Testing the harmonic approximation for a soft Coulomb potential in five dimensions

(a) A particle in five dimensions has H = −∇² + V with V = −10/√(1 + r²) − 4/(1 + r²)^(3/2) (ħ²/2m = 1). E₀ is its lowest energy. Let C be the estimate of E₀ from the harmonic approximation at the minimum of V. Prove or refute the claim E₀ ≥ C.
(b) As in (a), with V = −10/√(1 + r²) − 16/(1 + r²)^(3/2).

Bounds are rounded outwards (lower ones down, upper ones up), and in the proof C is rounded towards E₀. Gaps and percentages come from the rounded numbers as printed.

(a) The ground state has no node, so work among radial states. Here ∇²ψ = ψ″ + 4ψ′/r, with weight r⁴. Put y = 1/√(1 + r²) ∈ (0, 1], so that y′ = −ry³, r² = 1/y² − 1 and V = −10y − 4y³.

V is least at r = 0, where V ≈ −14 + 11r², a 5-dimensional oscillator. So C = −14 + 5√11 > 2.58.

Take ψ = φ = y⁴, so that ψ′/φ = −4ry². Averaging over the normalized φ², ⟨yⁿ⁺²⟩/⟨yⁿ⟩ = (n + 3)/(n + 8) and ⟨y⟩ = 64/(35π) (a ratio of beta functions), so ⟨y⟩ = 64/(35π), ⟨y²⟩ = 3/8, ⟨y³⟩ = 256/(315π) and ⟨y⁴⟩ = 3/16. Then
  kinetic = ⟨16y² − 16y⁴⟩ = 6 − 3 = 3
  potential = ⟨−10y − 4y³⟩ = −128/(7π) − 1024/(315π) = −6784/(315π)
and E₀ ≤ 3 − 6784/(315π) < −3.85. That is less than C, so the claim is false.

A valid lower bound. For real W(r), integrating ‖ψ′ + Wψ‖² by parts gives H = A†A + U, with A = d/dr + W and U = V + div W − W², where div W = W′ + 4W/r. As A†A ≥ 0, E₀ ≥ inf U, and a number lies under U if the difference can be written with no negative term. With W = r(ay + by³), U = −a² + (4a − 10)y + (a² − 2ab)y² + (a + 2b − 4)y³ + (2ab − b²)y⁴ + 3by⁵ + b²y⁶, and inf U is largest near a = 1.93 and b = 0.0265. For W = r(31y/16 + y³/40),
  div W = 31y/4 + 159y³/80 + 3y⁵/40 and W² = 961/256 − 4681y²/1280 − 77y⁴/800 − y⁶/1600
  U = −961/256 − 9y/4 + 4681y²/1280 − 161y³/80 + 77y⁴/800 + 3y⁵/40 + y⁶/1600
  U + 421/100 = (y − 1/2)²[(1 − y)[(1 − y)(2079/6400 + 123y/1600 + y²/1600) + 2059/1600] + 11943/353600] + (24649/226304)(y − 503/785)² ≥ 0
so E₀ ≥ −421/100 = −4.21.

So −4.21 ≤ E₀ ≤ −3.85, a gap of 8.6% of the binding energy. Numerically (uncertified) E₀ ≈ −4.196. On the same scale the lower bound misses it by 0.33%, and the upper by 8.2%. C ≈ 2.583 lies above the numerical E₀ by 162% of that scale.

(b) Put y = 1/√(1 + r²) ∈ (0, 1], so that y′ = −ry³, r² = 1/y² − 1 and V = −10y − 16y³.

V is least at r = 0, where V ≈ −26 + 29r², a 5-dimensional oscillator. So C = −26 + 5√29 > 0.92.

Take ψ = φ = y^(11/2), so that ψ′/φ = −11ry²/2. Averaging over the normalized φ², ⟨yⁿ⁺²⟩/⟨yⁿ⟩ = (n + 6)/(n + 11) and ⟨y⟩ = 945π/4096 (a ratio of beta functions), so ⟨y⟩ = 945π/4096, ⟨y²⟩ = 6/11, ⟨y³⟩ = 2205π/16384 and ⟨y⁴⟩ = 48/143. Then
  kinetic = ⟨121y²/4 − 121y⁴/4⟩ = 33/2 − 132/13 = 165/26
  potential = ⟨−10y − 16y³⟩ = −4725π/2048 − 2205π/1024 = −9135π/2048
and E₀ ≤ 165/26 − 9135π/2048 < −7.66. That is less than C, so the claim is false.

A valid lower bound. With W = ary², U = −10y + (3a − a²)y² − 16y³ + (a² + 2a)y⁴, and inf U is largest near a = 4.43. For W = 4ry²,
  div W = 12y² + 8y⁴ and W² = 16y² − 16y⁴
  U = −10y − 4y² − 16y³ + 24y⁴
  U + 9 = 9 − 10y − 4y² − 16y³ + 24y⁴ = 24(y² − y/3 − 1/3)² + (28/3)(y − 23/28)² + 1/28 ≥ 0
so E₀ ≥ −9.

So −9.00 ≤ E₀ ≤ −7.66, a gap of 17% of the binding energy. Numerically (uncertified) E₀ ≈ −7.914. On the same scale the lower bound misses it by 14%, and the upper by 3.2%. C ≈ 0.926 lies above the numerical E₀ by 112% of that scale.